Effective mass along ∇x from the ground state's density, in a rhombohedral lattice with space group R32

In the infinite continuum, H = −∇² + (∇²√ρ)/√ρ has ground state √ρ, where

ρ = 1 − 0.15 C₁ + 0.35 C₂
C₁ = cos(x + z) + cos(y − z) + cos(x − y − z)
C₂ = sin(2x − y) − sin(x − 2y) − sin(x + y)

The coordinates are the phases of the reciprocal basis vectors, in which ∇² = ∂x² + ∂x∂y + ∂y² + 0.75∂z². For small k along ∇x the lowest band is φ|k|². Bound φ = m/m*, which is also a mean-field condensate's superfluid fraction at this density.

Bounds are rounded outwards (lower ones down, upper ones up). Percentages come from the printed numbers.

For periodic u, the state √ρ exp(iκ(x + u)) has energy κ²J, where J = ⟨ρ|∇(x + u)|²⟩ is a mean over the cell. The best u is exact to order κ², so φ = min J. Subdividing the cell proves 0.06 ≤ ρ ≤ 1.94, so φ ≥ 0.06. By Cauchy–Schwarz, any conserved current also gives a lower bound. A uniform one gives φ ≥ 1/⟨1/ρ⟩ ≥ 0.65. At fixed x, ρ averages to 1, so no u(x) improves on φ ≤ 1.

Any u has a residual r = ∇·ρ∇(x + u), and correcting it would lower J by exactly ⟨r (−∇·ρ∇)⁻¹ r⟩. Replacing ρ there by its extremes puts the minimum between J − R/0.06 and J − R/1.94, where R = ⟨r (−∇²)⁻¹ r⟩. These 16 waves are needed, with −∇²f = tf:

wave | t | mean square
f₁ = sin(x + z) | 1.75 | 1/2
f₂ = sin(y − z) + sin(x − y − z) | 1.75 | 1
f₃ = cos(2x − y) − cos(x + y) | 3 | 1
f₄ = cos(y − z) − cos(x − y − z) | 1.75 | 1
f₅ = sin(2x − y) + sin(x + y) | 3 | 1
f₆ = sin(x − 2z) | 4 | 1/2
f₇ = sin(y + 2z) + sin(x − y + 2z) | 4 | 1
f₈ = cos(2y + z) − cos(2x − 2y + z) | 4.75 | 1
f₉ = sin(2x + 2z) | 7 | 1/2
f₁₀ = sin(2y − 2z) + sin(2x − 2y − 2z) | 7 | 1
f₁₁ = cos(3x − y + z) − cos(2x + y + z) | 7.75 | 1
f₁₂ = cos(3x − 2y − z) − cos(x + 2y − z) | 7.75 | 1
f₁₃ = cos(2x − 3y − z) − cos(x − 3y + z) | 7.75 | 1
f₁₄ = sin 3x | 9 | 1/2
f₁₅ = sin 3y + sin(3x − 3y) | 9 | 1
f₁₆ = sin(4x − 2y) + sin(2x + 2y) | 12 | 1

∇x·∇C₁ = −f₁ − 0.5 f₂ and ∇x·∇C₂ = 1.5 f₃. So u = 0 has r = 0.15 f₁ + 0.075 f₂ + 0.525 f₃ and R = 0.15²×(1/2)/1.75 + 0.075²×1/1.75 + 0.525²×1/3 ≈ 0.1015, giving −0.70 ≤ φ ≤ 0.95, which gains nothing from below. Next vary u in f₁, f₂ and f₃.

−∇·(C₁∇f₁) = (3/4) f₅ + f₇ + (7/4) f₉
−∇·(C₂∇f₁) = −(1/8) f₄ − (7/8) f₈ − (13/8) f₁₁
−∇·(C₁∇f₂) = (3/4) f₅ + 2 f₆ − f₇ + (7/4) f₁₀
−∇·(C₂∇f₂) = −(1/8) f₄ − (7/8) f₈ − (13/8) f₁₂ + (13/8) f₁₃
−∇·(C₁∇f₃) = −(3/4) f₄ − (3/2) f₈ + (9/4) f₁₁ + (9/4) f₁₂
−∇·(C₂∇f₃) = (3/4) f₅ − (9/2) f₁₄ − (9/4) f₁₅ + 3 f₁₆

With coefficients c₁, c₂ and c₃, J = 1 − 0.15 c₁ − 0.15 c₂ − 1.05 c₃ + 0.875 c₁² + 1.75 c₂² + 3 c₃². Near its minimum, u = 0.09 f₁ + 0.04 f₂ + 0.18 f₃ has J ≈ 0.899 and
r = −0.0075 f₁ + 0.005 f₂ − 0.015 f₃ − 0.0145625 f₄ − 0.032625 f₅ + 0.012 f₆ + 0.0075 f₇ − 0.0006875 f₈ + 0.023625 f₉ + 0.0105 f₁₀ + 0.1119375 f₁₁ + 0.0835 f₁₂ − 0.02275 f₁₃ + 0.2835 f₁₄ + 0.14175 f₁₅ − 0.189 f₁₆.
Then R ≈ 0.0129 (its largest parts being 35% from f₁₄, 23% from f₁₆ and 17% from f₁₅), so 0.68 ≤ φ ≤ 0.90. The best u has the symmetry of ∇x·∇ρ, and all such waves up to a cutoff give:

symmetrized waves in u | J ≤ | φ ≥ | φ ≤ | width/(1 − φ) | time
5 with t ≤ 3 | 0.90 | 0.70 | 0.90 | 166% | 0.8 ms
11 with t ≤ 4.75 | 0.90 | 0.70 | 0.90 | 166% | 0.7 ms
30 with t ≤ 9.75 | 0.889 | 0.804 | 0.886 | 68% | 0.9 ms
71 with t ≤ 18.75 | 0.884 | 0.850 | 0.883 | 27% | 2 ms
164 with t ≤ 31 | 0.8809 | 0.8718 | 0.8806 | 7.3% | 3 ms
361 with t ≤ 52.75 | 0.8800 | 0.8781 | 0.8799 | 1.5% | 8 ms
506 with t ≤ 66 | 0.87984 | 0.87880 | 0.87981 | 0.84% | 14 ms

So 1.1366 ≤ m*/m ≤ 1.1380. The table's percentages take 1 − φ as 0.12019. Second order in ρ − 1 gives 1 − 0.1015, which is provably too high, by about 16% of 1 − φ. Along ∇z, φ lies in [0.984, 0.985], so that direction is lighter.

Changing the modulation gives:

ρ | second order | certified φ
1 − 0.075 C₁ + 0.175 C₂ | 0.975 | [0.973, 0.974]
1 + 0.35 C₂ | 0.908 | [0.893, 0.894]
1 − 0.15 C₁ | 0.990 | [0.990, 0.991]